Two coupled potential curves

(a) A particle on the line with two internal states has H = −d²/dx² + [[V₁, C], [C, V₂]] (ħ²/2m = 1), with V₁ = x² + x, V₂ = 4x² − 2x and C = x. Enclose its lowest energy E₀.
(b) As in (a), with V₂ = 4x² − 2x + 1.

Bounds are rounded outwards (lower ones down, upper ones up). Gaps and percentages come from the rounded numbers as printed.

(a) Each channel obeys −d²/dx² ≥ W′ − W² with a W of its own. So with Uᵢ = Vᵢ + Wᵢ′ − Wᵢ², H ≥ E if U₁ > E and (U₁ − E)(U₂ − E) ≥ C² everywhere.

Take W₁ = W₂ = 2x/3, and E = 0. Then
  U₁ − E = 5x²/9 + x + 2/3 = (5/9)(x + 9/10)² + 13/60
  U₂ − E = 32x²/9 − 2x + 2/3
  (U₁ − E)(U₂ − E) − C² = 160x⁴/81 + 22x³/9 − 7x²/27 − 2x/3 + 4/9 = (160/81)(x² + 99x/160 − 3/10)² + (1/240)(x + 8)² + 143x²/864
so E₀ ≥ 0.

Take W₁ = 5x/6 + 1/2 and W₂ = 4x/3 − 1/3, and E = 1/3. Then
  U₁ − E = 11x²/36 + x/6 + 1/4 = (1/36)(x + 3)² + 5x²/18
  U₂ − E = 20x²/9 − 10x/9 + 8/9
  (U₁ − E)(U₂ − E) − C² = 55x⁴/81 + 5x³/162 − 29x²/81 − 7x/54 + 2/9 = (55/81)(x² + x/44 − 3/8)² + (239/1584)(x − 187/478)² + 1189/11472
so E₀ ≥ 1/3 > 0.333.

Upper bound. Put exp(−a(x − bᵢ)²/2) in channel i, with overlap exp(−a(b₁ − b₂)²/4). For a = 1, b₁ = −1/2 and b₂ = −1/2, the channels' energies are 1/2 + 1/2 − 1/4 = 3/4 and 1/2 + 2 + 2 = 9/2, and their coupling is −1/2. So E₀ ≤ 21/8 − √((15/8)² + 1/4) = 21/8 − √241/8 < 0.685.

So 0.333 ≤ E₀ ≤ 0.685, a gap of 35% of the height above the lower adiabatic curve's minimum (1.02). Numerically (uncertified) E₀ ≈ 0.6562. On the same scale the lower bounds 0.000 and 0.333 miss it by 64% and 32%, and the upper by 2.8%.

(b) Take W₁ = W₂ = 5x/6 + 1/3, and E = 2/5. Then
  U₁ − E = 11x²/36 + 4x/9 + 29/90 = (11/36)(x + 8/11)² + 53/330
  U₂ − E = 119x²/36 − 23x/9 + 119/90
  (U₁ − E)(U₂ − E) − C² = 1309x⁴/1296 + 223x³/324 − 2x²/3 − 191x/810 + 3451/8100 = (1309/1296)(x² + 446x/1309 − 1/2)² + (169/9996)(x + 833/260)² + 30671x²/146608
so E₀ ≥ 2/5 = 0.4.

Take W₁ = 7x/8 + 1/2 and W₂ = 3x/4 − 3/16, and E = 1/2. Then
  U₁ − E = 15x²/64 + x/8 + 1/8 = (1/32)(x + 2)² + 13x²/64
  U₂ − E = 55x²/16 − 55x/32 + 311/256
  (U₁ − E)(U₂ − E) − C² = 825x⁴/1024 + 55x³/2048 − 8199x²/16384 − 129x/2048 + 311/2048 = (825/1024)(x² + x/60 − 1/3)² + (7/192)(x − 83/112)² + 4853/114688
so E₀ ≥ 1/2 = 0.5.

For a = 1, b₁ = −1/2 and b₂ = −1, the channels' energies are 1/2 + 1/2 − 1/4 = 3/4 and 1/2 + 2 + 7 = 19/2, and their coupling is −3e^(−1/16)/4. So E₀ ≤ 41/8 − √((35/8)² + 9e^(−1/8)/16) < 0.694.

So 0.500 ≤ E₀ ≤ 0.694, a gap of 19% of the height above the lower adiabatic curve's minimum (1.00). Numerically (uncertified) E₀ ≈ 0.6684. On the same scale the lower bounds 0.400 and 0.500 miss it by 27% and 17%, and the upper by 2.6%.